A local average in the two-species Widom–Rowlinson gas on the ruby lattice

The infinite ruby lattice has sites A to F in each cell (x,y). The bonds are A–B, A–C, A–D(−1,0), A–E(0,−1), B–C, B–D, B–F(0,−1), C–E, C–F(−1,0), D–E, D–F, E–F and their translates, where a bare letter means cell 0. Each site is empty (0, with n = 0) or holds a particle a or b (n = 1). cᵢⱼ is 1 for two particles of different species and otherwise 0. The Boltzmann weight has a factor (1 − cᵢⱼ) for each bond and (1/2)^nᵢ for each site. Bound ⟨nᵢ⟩ on site A, averaged over the lattice's symmetries, in any periodic Gibbs state.

Bounds are rounded outwards (lower ones down, upper ones up), and the gaps between them come from the printed numbers.

Averaging over lattice symmetries and permuting the species keeps a state Gibbs. In a Gibbs state any finite set of free sites has Boltzmann probabilities given its boundary (the Dobrushin–Lanford–Ruelle equations), but the boundary's distribution is unknown. So any quantity's average lies between its least and greatest conditional mean, and terms that average to zero by symmetry may be added to it first. The tables give these conditional means, with one boundary state for each distinct row of means, and in each ⟨X⟩ is the wanted average. Boundary states that break an exclusion, or leave the free sites no allowed state, cannot occur and are left out.

Let site 0 = A be free, with the boundary 1 = B, 2 = C, 3 = D(−1,0), 4 = E(0,−1). Take X = n₀, Y = (n₁ + n₂ + n₃ + n₄)/4, V = (n₀n₁ + n₀n₂)/2 and W = n₁n₂. By symmetry ⟨X⟩ = ⟨Y⟩ and ⟨V⟩ = ⟨W⟩.
boundary | odds 0:a:b | X | Y | V | W | X − (1/2)(X − Y) + (1/8)(V − W) | X − (4/23)(X − Y) + (1/18)(V − W)
0000 | 2:1:1 | 1/2 | 0 | 0 | 0 | 1/4 | 0.413
000a | 2:1:0 | 1/3 | 1/4 | 0 | 0 | 0.292 | 0.319
00aa | 2:1:0 | 1/3 | 1/2 | 0 | 0 | 0.417 | 0.362
00ab | 1:0:0 | 0 | 1/2 | 0 | 0 | 1/4 | 0.087
0a00 | 2:1:0 | 1/3 | 1/4 | 1/6 | 0 | 0.313 | 0.328
0a0a | 2:1:0 | 1/3 | 1/2 | 1/6 | 0 | 0.438 | 0.372
0aaa | 2:1:0 | 1/3 | 3/4 | 1/6 | 0 | 0.563 | 1031/2484
0aab | 1:0:0 | 0 | 3/4 | 0 | 0 | 0.375 | 0.130
aa00 | 2:1:0 | 1/3 | 1/2 | 1/3 | 1 | 0.333 | 0.325
aa0a | 2:1:0 | 1/3 | 3/4 | 1/3 | 1 | 0.458 | 0.369
aa0b | 1:0:0 | 0 | 3/4 | 0 | 1 | 1/4 | 0.075
aaaa | 2:1:0 | 1/3 | 1 | 1/3 | 1 | 0.583 | 0.412
aaab | 1:0:0 | 0 | 1 | 0 | 1 | 0.375 | 0.118
X − (1/2)(X − Y) + (1/8)(V − W) is least at 0000, 00ab and aa0b, so ⟨X⟩ ≥ 1/4. X − (4/23)(X − Y) + (1/18)(V − W) is greatest at 0aaa, so ⟨X⟩ ≤ 1031/2484.

Let sites 0 = D(−1,0) and 1 = A be free, with the boundary 2 = B(−1,0), 3 = E(−1,0), 4 = F(−1,0), 5 = B, 6 = C, 7 = E(0,−1). Take X = (n₀ + n₁)/2 and Y = (n₂ + n₃ + n₄ + n₅ + n₆ + n₇)/6. By symmetry ⟨X⟩ = ⟨Y⟩.
boundary | odds 00:0a:0b:a0:aa:b0:bb | X | Y | X − (9/23)(X − Y) | X − (2/23)(X − Y)
000000 | 4:2:2:2:1:2:1 | 3/7 | 0 | 6/23 | 9/23
00000a | 4:2:0:2:1:2:0 | 4/11 | 1/6 | 0.287 | 0.347
0000aa | 4:2:0:2:1:2:0 | 4/11 | 1/3 | 0.352 | 0.361
0000ab | 2:0:0:1:0:1:0 | 1/4 | 1/3 | 0.283 | 0.257
000aaa | 4:2:0:2:1:2:0 | 4/11 | 1/2 | 0.417 | 0.375
000aab | 2:0:0:1:0:1:0 | 1/4 | 1/2 | 0.348 | 0.272
00a00a | 4:2:0:2:1:0:0 | 1/3 | 1/3 | 0.333 | 0.333
00a0aa | 4:2:0:2:1:0:0 | 1/3 | 1/2 | 0.399 | 0.348
00a0ab | 2:0:0:1:0:0:0 | 1/6 | 1/2 | 0.297 | 0.196
00aaaa | 4:2:0:2:1:0:0 | 1/3 | 2/3 | 0.464 | 0.362
00aaab | 2:0:0:1:0:0:0 | 1/6 | 2/3 | 0.362 | 0.210
0a0bbb | 2:0:1:1:0:0:0 | 1/4 | 2/3 | 0.413 | 0.286
0aaaaa | 4:2:0:2:1:0:0 | 1/3 | 5/6 | 0.529 | 0.377
0aaaab | 2:0:0:1:0:0:0 | 1/6 | 5/6 | 0.428 | 0.225
a0b0ba | 1:0:0:0:0:0:0 | 0 | 2/3 | 6/23 | 0.058
a0bbba | 1:0:0:0:0:0:0 | 0 | 5/6 | 0.326 | 0.072
aa0bbb | 2:0:1:1:0:0:0 | 1/4 | 5/6 | 0.478 | 0.301
aaaaaa | 4:2:0:2:1:0:0 | 1/3 | 1 | 0.594 | 9/23
aaaaab | 2:0:0:1:0:0:0 | 1/6 | 1 | 0.493 | 0.239
abbbba | 1:0:0:0:0:0:0 | 0 | 1 | 0.391 | 0.087
X − (9/23)(X − Y) is least at 000000 and a0b0ba, so ⟨X⟩ ≥ 6/23. X − (2/23)(X − Y) is greatest at 000000 and aaaaaa, so ⟨X⟩ ≤ 9/23.

Let sites 0 = A, 1 = B and 2 = C be free, with the boundary 3 = D(−1,0), 4 = E(0,−1), 5 = D, 6 = F(0,−1), 7 = E, 8 = F(−1,0). Take X = (n₀ + n₁ + n₂)/3, Y = (n₃ + n₄ + n₅ + n₆ + n₇ + n₈)/6, V = (n₀n₁ + n₀n₂ + n₁n₂)/3 and W = (n₃n₈ + n₄n₆ + n₅n₇)/3. By symmetry ⟨X⟩ = ⟨Y⟩ and ⟨V⟩ = ⟨W⟩.
boundary | X | Y | V | W | X − (3/13)(X − Y) − (1/23)(V − W) | X − (2/19)(X − Y) + (1/18)(V − W)
000000 | 9/23 | 0 | 3/23 | 0 | 0.295 | 937/2622
00000a | 13/37 | 1/6 | 11/111 | 0 | 0.304 | 0.337
0000aa | 13/37 | 1/3 | 11/111 | 0 | 0.343 | 0.355
0000ab | 2/7 | 1/3 | 1/21 | 0 | 1850/6279 | 0.293
000a0a | 1/3 | 1/3 | 3/31 | 0 | 0.329 | 0.339
000aaa | 1/3 | 1/2 | 3/31 | 0 | 0.368 | 0.356
000aab | 8/33 | 1/2 | 1/33 | 0 | 0.301 | 0.271
000abb | 2/7 | 1/2 | 1/21 | 0 | 0.333 | 0.311
00a0a0 | 1/3 | 1/3 | 3/31 | 1/3 | 0.344 | 0.320
00a0aa | 1/3 | 1/2 | 3/31 | 1/3 | 0.382 | 0.338
00a0ab | 8/33 | 1/2 | 1/33 | 1/3 | 0.315 | 0.253
00aaaa | 1/3 | 2/3 | 3/31 | 1/3 | 0.421 | 0.355
00aaab | 8/33 | 2/3 | 1/33 | 1/3 | 0.354 | 0.270
00abab | 1/6 | 2/3 | 0 | 1/3 | 0.297 | 0.201
0a0a0a | 1/3 | 1/2 | 1/9 | 1/3 | 0.381 | 0.339
0a0aaa | 1/3 | 2/3 | 1/9 | 1/3 | 0.420 | 0.356
0a0aab | 2/9 | 2/3 | 1/27 | 1/3 | 0.338 | 0.253
0aa00a | 1/3 | 1/2 | 1/9 | 0 | 0.367 | 0.357
0aaaa0 | 1/3 | 2/3 | 1/9 | 2/3 | 0.434 | 0.338
0aaaaa | 1/3 | 5/6 | 1/9 | 2/3 | 0.473 | 0.355
0aaaab | 2/9 | 5/6 | 1/27 | 2/3 | 0.391 | 0.252
0abab0 | 1/6 | 2/3 | 0 | 2/3 | 0.311 | 0.182
0ababa | 1/9 | 5/6 | 0 | 2/3 | 0.307 | 0.150
0ababb | 1/6 | 5/6 | 0 | 2/3 | 0.349 | 0.200
aaaaaa | 1/3 | 1 | 1/9 | 1 | 0.526 | 0.354
aababa | 1/9 | 1 | 0 | 1 | 0.360 | 0.149
X − (3/13)(X − Y) − (1/23)(V − W) is least at 0000ab, so ⟨X⟩ ≥ 1850/6279. X − (2/19)(X − Y) + (1/18)(V − W) is greatest at 000000, so ⟨X⟩ ≤ 937/2622.

Using every such identity gives a linear program for the boundary states' probabilities. Each row below adds one set of free sites, which replaces any that it contains. Gaps are relative to |⟨nᵢ⟩|, which is 0.324 at the last row's midpoint.
region added | unknowns | ⟨nᵢ⟩ ≥ | ⟨nᵢ⟩ ≤ | gap | time
each single site | 19 | 0.250 | 0.392 | 44% | 0.01 s
A, B | 55 | 0.279 | 0.361 | 25% | 0.01 s
D(−1,0), A | 155 | 0.280 | 0.357 | 24% | 0.04 s
A, B, C | 137 | 0.298 | 0.357 | 18% | 0.04 s
E(0,−1), A, B | 321 | 0.306 | 0.348 | 13% | 0.2 s
E(0,−1), F(0,−1), A, B | 153 | 0.306 | 0.348 | 13% | 0.06 s
D(−1,0), F(−1,0), A, B, C | 352 | 0.312 | 0.335 | 7.1% | 0.4 s

In row 6, the range is [0.000, 0.383] from one region and its own symmetries alone, [0.292, 0.365] with identities between single sites and [0.304, 0.348] with those between pairs. The largest shifts, in total variation, that each neighbour alone can cause in a site's distribution sum to as much as 4×1/3 ≈ 1.33, so Dobrushin's criterion does not apply. With the weight (1/2)^(nᵢ) changed to w^(nᵢ), row 6 gives [0.198, 0.207] at w = 1/5, [0.257, 0.279] at w = 1/3, [0.341, 0.405] at w = 2/3 and [0.364, 0.445] at w = 4/5.